Lower bounds from spin-reflection positivity for a 16-site piece of the square lattice in the attractive Hubbard model

The sites, with one orbital each, lie on a square grid:

 1   2   3   4   5   6
 7   8   9  10  11  12
13  14  15  16

The 23 nearest-neighbour bonds are 1–2–3–4–5–6, 7–8–9–10–11–12, 13–14–15–16, 1–7, 2–8, 3–9, 4–10, 5–11, 6–12, 7–13, 8–14, 9–15 and 10–16. The Hamiltonian is H = −Σ tᵢⱼhᵢⱼ + U Σ nᵢ↑nᵢ↓, where hᵢⱼ = Σσ (c†ᵢσ cⱼσ + h.c.) hops along a bond. The hopping tᵢⱼ is −0.2 on the diagonals 1–8, 2–7, 2–9, 3–8, 3–10, 4–9, 4–11, 5–10, 5–12, 6–11, 7–14, 8–13, 8–15, 9–14, 9–16, 10–15 and 11–16, and 1 on the other bonds, with U = −1.

E(N) is the lowest energy of this finite lattice model with N electrons. We certify E(4) and its even neighbours.

Bounds are rounded outwards (lower ones down, upper ones up), unless marked ≈. Differences and percentages come from the printed numbers, and errors marked < are rounded up.

Every multiplet of 4 electrons has a state with two of each spin. Its amplitudes form a 120×120 matrix W, indexed by the up and down occupations a and b. H acts as L(W) = TW + WT + D∘W, where T is the one-body operator for two spinless fermions, ∘ multiplies entries and D(a, b) = −a·b. So D is minus a Gram matrix.

Replacing a Hermitian W by |W| can't raise that term and changes no other, so some lowest state has W₀ ⪰ 0 (Lieb). If W ≻ 0 and L(W) ⪰ eW, then E(4) tr(W₀W) = tr(W₀L(W)) ≥ e tr(W₀W). This matrix form of Barta's bound needs only 120×120 factorizations for 14,400 amplitudes. The one-electron levels are −2.636, −2.169, −1.723, −1.564, −1.004, −0.949, −0.673, −0.341, −0.250, 0.019, 0.710, 0.726, 1.609, 1.888, 2.753 and 3.603. W = 1 has L(W) = 2T − 2, so the lowest two give e ≈ 2×(−4.805) − 2 = −11.610. The best determinant found gives −9.91778 and a converged Lanczos vector −9.98238. Errors below are measured from the latter, as shares of the correlation energy between the two, 0.06460.

The matrix exp(−βT) is a number-projected BCS state, and multiplying its entries by exp(−gD), a Gutzwiller factor, keeps it positive. With tr W² = 1 and δ = 10⁻⁷ added to the diagonal, the largest e and the Rayleigh quotient bracket E(4) (a dash is below −100):

β | g = 0 | g = 0.05 | g = 0.1 | g = 0.2 | g = 0.3
0.3 | [−10.73, −6.5] | [−10.75, −6.3] | [−10.78, −6.2] | [−10.82, −5.9] | [−10.87, −5.6]
0.5 | [−10.46, −7.8] | [−10.48, −7.7] | [−10.51, −7.6] | [−10.56, −7.3] | [−10.61, −7.0]
0.7 | [−24, −8.5] | [−10.33, −8.5] | [−10.35, −8.4] | [−10.39, −8.2] | [−10.44, −7.9]
1.5 | [–, −9.61] | [−28, −9.61] | [−11.9, −9.60] | [−10.13, −9.54] | [−10.16, −9.43]
3 | [–, −9.883] | [−38, −9.903] | [−21, −9.916] | [−14.1, −9.915] | [−12.2, −9.87]
10 | [–, −9.911] | [−71, −9.933] | [−50, −9.949] | [−36, −9.959] | [−31, −9.937]

The best lower bound here, at β = 1.5 and g = 0.2, errs by 229%, and the best upper bound, at β = 10 and g = 0.2, by 36%. The latter state's own lower bound is worse than that of W = 1. Lanczos vectors grown from W = 1 needn't be positive, so δ is tuned for their lower bounds.

steps | least eigenvalue of W | δ | E(4) ≥ | error | E(4) ≤ | error
4 | −0.05 | 0.1 | −10.57 | 910% | −8.373 | >1000%
8 | −0.02 | 0.1 | −10.18 | 306% | −9.784 | 307%
12 | −0.008 | 0.1 | −10.28 | 461% | −9.969 | 21%
16 | −4×10⁻⁴ | 0.03 | −10.36 | 585% | −9.98191 | 0.73%
24 | 2×10⁻⁶ | 3×10⁻⁴ | −9.995 | 20% | −9.98238 | <0.02%
32 | 4×10⁻⁶ | 3×10⁻⁵ | −9.98327 | 1.4% | −9.98238 | <0.02%

After 80 Lanczos steps, W's eigenvalues begin 0.987, 0.084, 0.067, 0.062 and 0.048. With δ = 10⁻⁷ it proves −9.98239 ≤ E(4) ≤ −9.98238, in 0.06 s. Other sectors go the same way.

N | size of W | free electrons | E(N) ≥ | E(N) ≤ | E(N) − E(N − 2)
2 | 16 | −5.272 | −5.3976 | −5.3975 | –
4 | 120 | −9.610 | −9.9824 | −9.9823 | [−4.5849, −4.5847]
6 | 560 | −13.056 | −13.8024 | −13.8023 | [−3.8201, −3.8199]

So at N = 4 the next pair costs 0.7646 to 0.7650 more than the last, against 0.892 for free electrons.